Charge transfer with four strictly correlated electrons on 8 sites of a square lattice

A finite lattice model has four electrons, at most one per site. The sites are A (0,0), B (1,0), C (2,0), D (0,1), E (1,1), F (2,1), G (3,1), H (1,2):

  A B C
  D E F G
    H

The Coulomb pair energy 60/r is rounded to w = 60, 42, 30, 27, 20, 19 at squared distances r² = 1, 2, 4, 5, 9, 10. For 0 ≤ x ≤ 0.8 the mean occupations are ρ = A 0.1 + x, B 0.4, C 0.3, D 0.2 + x, E 1 − x, F 0.6, G 1 − x, H 0.4. A plan is a mixture of configurations (lists of occupied sites) with these means, and V(x) is the least mean repulsion of any plan.

The pair energies are
   B  C  D  E  F  G  H
A 60 30 60 42 27 19 27
B    60 42 60 42 27 30
C       27 42 60 42 27
D          60 30 20 42
E             60 30 60
F                60 42
G                   27

Lower bounds. For a potential u on the sites, let c be the least of repulsion minus summed u over the 70 configurations. Averaging over a plan gives V(x) ≥ c + Σ u_i ρ_i(x), a line of slope u_A + u_D − u_E − u_G. Each u below is optimal at the stated x, and a configuration that attains c is in brackets.
1. At x = 0, u = (0, 41, 35, 22, 80, 74, 22, 29) has c = 238 − 176 = 62 (AEFG) and Σuρ = 189.3 − 80x, so V ≥ 251.3 − 80x.
2. At x = 0.8, u = (57, 57, 30, 57, 72, 45, 0, 24) has c = 261 − 216 = 45 (ABDF) and Σuρ = 157.5 + 42x, so V ≥ 202.5 + 42x.
3. Lines 1 and 2 cross at x = 0.4, where u = (25, 25, 15, 41, 63, 48, 0, 12) has c = 205 − 103 = 102 (ACEG) and Σuρ = 121.8 + 3x, so V ≥ 223.8 + 3x.
4. Lines 1 and 3 cross at x ≈ 0.33, where u = (0, 29, 11, 16, 62, 44, 4, 11) has c = 205 − 77 = 128 (ACEG) and Σuρ = 114.9 − 50x, so V ≥ 242.9 − 50x.
5. Lines 2 and 3 cross at x ≈ 0.55, where u = (44, 44, 18, 44, 63, 48, 0, 12) has c = 228 − 148 = 80 (ABFH) and Σuρ = 132.8 + 25x, so V ≥ 212.8 + 25x.
6. Lines 1 and 4 cross at x = 0.28, where u = (0, 41, 35, 16, 74, 68, 16, 23) has c = 205 − 125 = 80 (ACEG) and Σuρ = 170.1 − 74x, so V ≥ 250.1 − 74x.
7. Lines 3 and 4 cross at x ≈ 0.36, where u = (17, 25, 7, 33, 58, 40, 0, 7) has c = 205 − 82 = 123 (ACEG) and Σuρ = 105.2 − 8x, so V ≥ 228.2 − 8x.
8. Lines 2 and 5 cross at x ≈ 0.61, where u = (52, 53, 26, 52, 63, 40, 0, 19) has c = 261 − 197 = 64 (ABDF) and Σuρ = 139.2 + 41x, so V ≥ 203.2 + 41x.

Upper bounds. At both ends, and wherever the highest line changes, a plan attains it:
x = 0: 0.3 BEFG + 0.3 CEGH + 0.2 DEFG + 0.1 AEFG + 0.1 BEGH costs 0.3·279 + 0.3·228 + 0.2·260 + 0.1·238 + 0.1·234 = 251.3.
Lines 1 and 6, x = 1.2/6 = 0.2: 0.3 AEFG + 0.2 BDFH + 0.2 CDEG + 0.1 BEFG + 0.1 BEGH + 0.1 CEGH costs 0.3·238 + 0.2·228 + 0.2·221 + 0.1·279 + 0.1·234 + 0.1·228 = 235.3.
Lines 6 and 4, x = 7.2/24 = 0.3: 0.3 AEFG + 0.3 BDFH + 0.2 CDEG + 0.1 ACEG + 0.1 BEGH costs 0.3·238 + 0.3·228 + 0.2·221 + 0.1·205 + 0.1·234 = 227.9.
Lines 4 and 7, x = 14.7/42 = 0.35: 0.35 BDFH + 0.25 AEFG + 0.15 ACEG + 0.15 CDEG + 0.05 AEGH + 0.05 BDEG costs 0.35·228 + 0.25·238 + 0.15·205 + 0.15·221 + 0.05·205 + 0.05·239 = 225.4.
Lines 7 and 3, x = 4.4/11 = 0.4: 0.4 BDFH + 0.2 ACEG + 0.2 AEFG + 0.1 ADEG + 0.1 CDEG costs 0.4·228 + 0.2·205 + 0.2·238 + 0.1·231 + 0.1·221 = 225.
Lines 3 and 5, x = 11/22 = 0.5: 0.4 BDFH + 0.3 ACEG + 0.1 ADEF + 0.1 ADEG + 0.1 ADFG costs 0.4·228 + 0.3·205 + 0.1·279 + 0.1·231 + 0.1·216 = 225.3.
Lines 5 and 8, x = 9.6/16 = 0.6: 0.3 ADEG + 0.3 BDFH + 0.2 ACDF + 0.1 ABFH + 0.1 ACEG costs 0.3·231 + 0.3·228 + 0.2·234 + 0.1·228 + 0.1·205 = 227.8.
Lines 8 and 2, x = 0.7: 0.3 ADEG + 0.2 ACDF + 0.2 BDFH + 0.1 ABDF + 0.1 ABFH + 0.1 ACDH costs 0.3·231 + 0.2·234 + 0.2·228 + 0.1·261 + 0.1·228 + 0.1·213 = 231.9.
x = 0.8: 0.3 ABDF + 0.2 ACDH + 0.2 ADEG + 0.1 ACDF + 0.1 ADFH + 0.1 BDFH costs 0.3·261 + 0.2·213 + 0.2·231 + 0.1·234 + 0.1·228 + 0.1·228 = 236.1.
Mixing neighbouring plans attains it in between, so V is exact throughout. Its greatest sag below its end-to-end chord is 19.25, and relative to that the largest gap was 30% with 2 lines, 8.0% with 3, 5.3% with 4, 2.5% with 5, 2.3% with 6 and 0.49% with 7.

At a kink two potentials are optimal, so their difference stops a combination of counts n from fluctuating:
x | slope | in every optimal plan
0.2 | −80 → −74 | n(ABC) = 1
0.3 | −74 → −50 | n(AD) − n(CF) = 0
0.35 | −50 → −8 | n(AD) = 1
0.4 | −8 → 3 | 8n(BG) + 3n(EH) = 11
0.5 | 3 → 25 | 19n(AB) + 3n(CD) = 22
0.6 | 25 → 41 | n(B) − n(H) − 8n(EG) − 16n(F) = −16, and also n(EF) = 1
0.7 | 41 → 42 | 4n(E) − n(BC) − 5n(G) = −1, and also n(BCE) = 1
For any bias b between −50 and −8, V(x) − bx is least at x = 0.35.